A moment bootstrap for the Kondo lattice model on the chain at n = 1

Spin-½ electrons move on an infinite one-dimensional lattice. Each site i also has a localized spin ½, labelled i′. The bonds are j–(j+1). Each site has two bonds.

  H = −Σ_bonds t T_ij + Σ_sites J_K S_i·S_i′,

with T_ij = Σ_σ (c†_iσ c_jσ + h.c.), q_i = n_i − 1 and S_i the spin at i. Here t = 1 and J_K = −2. There is n = 1 electron per site, and e is the ground-state energy per site. Which families of operators raise the lower bound on e most?

Bounds on e are rounded outwards (lower ones down, upper ones up). Gaps and percentages come from the rounded bounds.

For any operators O_a, the matrix ⟨O_a† O_b⟩ is positive semidefinite. The expectation values (moments) of a ground state averaged over the symmetries of H, particle–hole included, obey this. So the least energy of all symmetric moments that do, and that have the given density, is a lower bound, which a sum of squares certifies. The equation of motion
  [c_1↑, H] = −[c_0↑ + c_2↑] − (S_1′·σ c_1)↑
suggests which O to try, with σ the Pauli matrices.

Positive density matrices on single bonds, kept throughout, give e ≥ −2.12366. At that optimum the amplitudes g = ⟨c†_i↑ c_j↑⟩ around the unprimed orbital of a site have Σg² = 2 × 0.4796² ≈ 0.460, above Pauli's limit ⟨n↑⟩(1 − ⟨n↑⟩) = 0.500 × 0.500 ≈ 0.250. Operators are taken from windows: those of radius 0 to 7, counted in bonds, around the site 0 hold 1, 3, 5, 7, 9, 11, 13 and 15 sites. Taking as O every c_i and c†_i in the largest window gives −1.70145. That optimum has Σg² = 2 × 0.320² ≈ 0.205. The orbital is empty, spin up, spin down or doubly occupied with probabilities 0.078, 0.422, 0.422 and 0.078, for which Cauchy–Schwarz allows 0.422(√0.078 + √0.078)² ≈ 0.132, so no state has these moments. Adding b_iσ = (2n_i,−σ − 1)c_iσ and S_i′ c_i gives −1.47792. With windows of radius 0, 1, 2, 3, 5 and 7 this bound is −2.12366, −1.57308, −1.50717, −1.48904, −1.47974 and −1.47792.

Upper bounds come from trial states. Uncorrelated sites, filled at random so as to minimize just the on-site terms, have energy −0.5. A Fermi sea among frozen local spins (hardly any net spin) gives e ≤ −1.40283. Matrix-product states of bond dimension 16, 40 and 100 give e ≤ −1.42396, −1.43121 and −1.43237. A gap is the distance from a lower bound to −1.43237, relative to the energy −0.5 + 1.43237 = 0.93237 gained over the uncorrelated sites.

Each round now tries every remaining family and keeps the best. One-site operators fill the window of radius 7, and the others that of radius 6, which has 12 bonds. Here a pair i, j is a bond; a triple i, j, k is any three connected sites; l is two bonds from i. Adjoints and all spin components are included, and an index may be primed. The 3-site ρ is the density matrix of the sites 0 1 2. A ground state also has ⟨[H, O]⟩ = 0, which is tried for number-conserving O of low degree whose equation needs no new moments. Trials above a size limit were skipped. Each entry is the rise of the rounded lower bound, in percent of the distance 0.04555 from −1.47792 to the upper bound, and 0 stands for anything under 0.05.
family | new moments at first | round 1 | round 2 | round 3 | round 4 | round 5
{n_i, n_i², S_i S_i′, S_i, c†_i c_j} | 196 | 1.8 | 1.4 | 0.3 | 0 | not tried
{c_i c_i, c_i c_j} | 35 | 1.3 | 1.4 | 0.3 | 0 | 0
q_i c_j | 53 | 3.3 | 2.2 | 1.8 | 1.2 | not tried
S_i c_j | 205 | 28.4 | kept | kept | kept | kept
c†_i c_j c_j | 53 | 2.7 | 2.1 | 2.4 | 1.7 | not tried
S_i S_j | 313 | 0 | 8.2 | 0 | 0 | not tried
c†_i c_j c_k | 245 | 1.8 | 3.2 | 2.7 | 2.0 | kept
c_i c_l | 22 | 0 | 0 | 0 | 0 | 0
S_i c_l | 204 | 24.7 | 18.0 | 11.4 | kept | kept
3-site ρ | 387 | 19.1 | 18.4 | kept | kept | kept
⟨[H, O]⟩ = 0 | 0 | no equations | 0 | 1.0 | 0.7 | 0.4
Once S_i c_j is in, the gain from S_i S_j grows from 0% to 8.2%. Most of what S_i S_j offered in round 2 is also supplied by 3-site ρ.

In the ladder each row adds to those above it. The last columns are some uncertified means at one optimum. Sums and limits use their unrounded values.
added | moments | largest matrix | seconds for this solve alone | lower bound | gap | S_i·S_i′ | T_ij | Σg² | its Cauchy–Schwarz limit
bonds only | 25 | 10 | <0.1 | −2.12366 | 74% | 0.103 | 1.918 | 0.460 | 0.248
c_i | 31 | 15 | <0.1 | −1.70145 | 29% | 0.210 | 1.281 | 0.205 | 0.132
{b_i, S_i′ c_i} | 69 | 45 | <0.1 | −1.47792 | 4.9% | 0.143 | 1.192 | 0.178 | 0.239
S_i c_j | 274 | 93 | 0.3 | −1.46497 | 3.5% | 0.135 | 1.195 | 0.179 | 0.241
3-site ρ | 644 | 93 | 2 | −1.45659 | 2.6% | 0.131 | 1.195 | 0.179 | 0.241
S_i c_l | 983 | 137 | 3 | −1.45142 | 2.0% | 0.130 | 1.192 | 0.177 | 0.241
c†_i c_j c_k | 1547 | 203 | 8 | −1.45052 | 1.9% | 0.129 | 1.193 | 0.178 | 0.241
⟨[H, O]⟩ = 0 | 1547 | 203 | 9 | −1.45032 | 1.9% | 0.129 | 1.193 | 0.178 | 0.241
A spin with two neighbours has Σ_j S_i·S_j ≥ −1. In the row 'c_i', the unprimed orbital of a site holds a spin with probability 0.844, which allows −0.844, yet the sum is −0.887. The later rows respect this to 0.01 on that orbital.

From the bound −1.45032 after round 5, leaving out c_i costs 0.05870; {b_i, S_i′ c_i} costs 0.02532; S_i c_j costs 0.00748; S_i c_l costs 0.00475; 3-site ρ costs 0.00469; c†_i c_j c_k costs 0.00079; ⟨[H, O]⟩ = 0 costs 0.00020.

The gap 0.01795 of the best bound splits among the terms of H by the difference of their uncertified means:
term | coefficient per site | mean in the bound | in the best trial state | part of the gap
S_i·S_i′ | −2 | 0.12870 | 0.12428 | 0.00884
T_ij | −1 | 1.19290 | 1.18381 | 0.00909
These approximate parts add up to 0.01793.

Result: −1.45032 ≤ e ≤ −1.43237, a gap of 1.9%. The best mean-field energy found, −1.40283, is too high by 0.02954 to 0.04749.